Stability against breakup of charges (+4, −2, −1, −1) of masses (5, 5, 1, 1) in a plane

Four point charges move in a continuous plane, with H = Σ pᵢ²/2mᵢ + Σᵢ<ⱼ qᵢqⱼ/rᵢⱼ and ħ = 1. Particles 1 to 4 have charges +4, −2, −1, −1 and masses 5, 5, 1, 1. E is the bottom of the spectrum, at zero total momentum, with identical particles symmetric in space. Labels such as 12 name groups of particles. Is there a bound state, and by how much?

All bounds are rounded outwards (lower ones down, upper ones up). Percentages come from the printed numbers and, except the first trial function's, are rounded down.

By the HVZ theorem the continuum starts at the lowest breakup into two fragments. A trial energy proves binding only against lower bounds on those. A fragment with no attraction counts as 0, and a pair with attraction −g/r and ν = 1/mᵢ + 1/mⱼ has −2g²/ν. Triples are bounded below by a verified local energy (Barta) or by their pairs. Upper bounds come from Gaussians or from their own breakups. Rounded outwards:
12: g = 8, ν = 0.4, energy −320
13, 14: g = 4, ν = 1.2, energy [−26.67, −26.66]
123, 124: [−328.88, −327.53], at least 2.3% below its pair 12
134: [−46.12, −46.00], at least 72% below its pair 13

The breakups, up to symmetry, are:
fragments | their charges | energy
123 + 4 | +1, −1 | [−328.88, −327.53]
12 + 34 | +2, −2 | −320
134 + 2 | +2, −2 | [−46.12, −46.00]
13 + 24 | +3, −3 | [−26.67, −26.66]
234 + 1 | −4, +4 | 0
The lowest is 123 + 4. If the lowest breakup has oppositely charged fragments, their 1/r tail binds them. Here every breakup is of that type. So the system is bound whatever a trial function gives.

A first trial function is exp(−Σ aᵢⱼrᵢⱼ²), with a₁₂ = 630, a₁₃ = a₁₄ = 3.0 and the rest zero. Its kinetic energy is Σaν ≈ (630 × 0.4 + 2 × 3.0 × 1.2) ≈ 259. Each ⟨1/r⟩ is √(2π/Ω), where Ω is the pair's resistance in a network of conductances aᵢⱼ: Ω₁₂ = 0.001587, Ω₁₃ = Ω₁₄ = 0.3333, Ω₂₃ = Ω₂₄ = 0.3349, Ω₃₄ = 0.6667. The potential energy is −8 × 62.92 − 8 × 4.342 + 4 × 4.331 + 3.070 ≈ −518. The total, about −259, is 21% short of −328.88.

Sums of such Gaussians, symmetrized and with every aᵢⱼ locally optimized as a random search adds terms, under a growing cap on their widths, give in ball arithmetic the upper bounds U. Margins are relative, and rounded down.
Gaussians | U | margin below −328.88 | below −327.53 (no proof) | seconds
1 | −260 | −21.0% | −20.7% | 0.03
3 | −324 | −1.49% | −1.08% | 0.09
8 | −330 | 0.340% | 0.754% | 0.3
20 | −331.00 | 0.644% | 1.05% | 1.2
60 | −331.19 | 0.702% | 1.11% | 3.2
200 | −331.20 | 0.705% | 1.12% | 8.4

U first passes −328.88 with eight Gaussians. The system is bound, by at least 2.32. A separate splitting of H into triples gives E ≥ −333.0, so the binding energy is at most 5.47.

In the last trial state (⟨1/r⟩ is rounded so as to raise the energy, and ⟨r⟩ is uncertified):
pairs | qᵢqⱼ | ⟨1/r⟩ | ⟨r⟩ | ⟨r⟩ of the pair alone
12 | −8 | 79.897 | 0.0251 | 0.0250
13, 14 | −4 | 6.4382 | 0.333 | 0.150
23, 24 | +2 | 6.2413 | 0.333 | –
34 | +1 | 3.3143 | 0.506 | –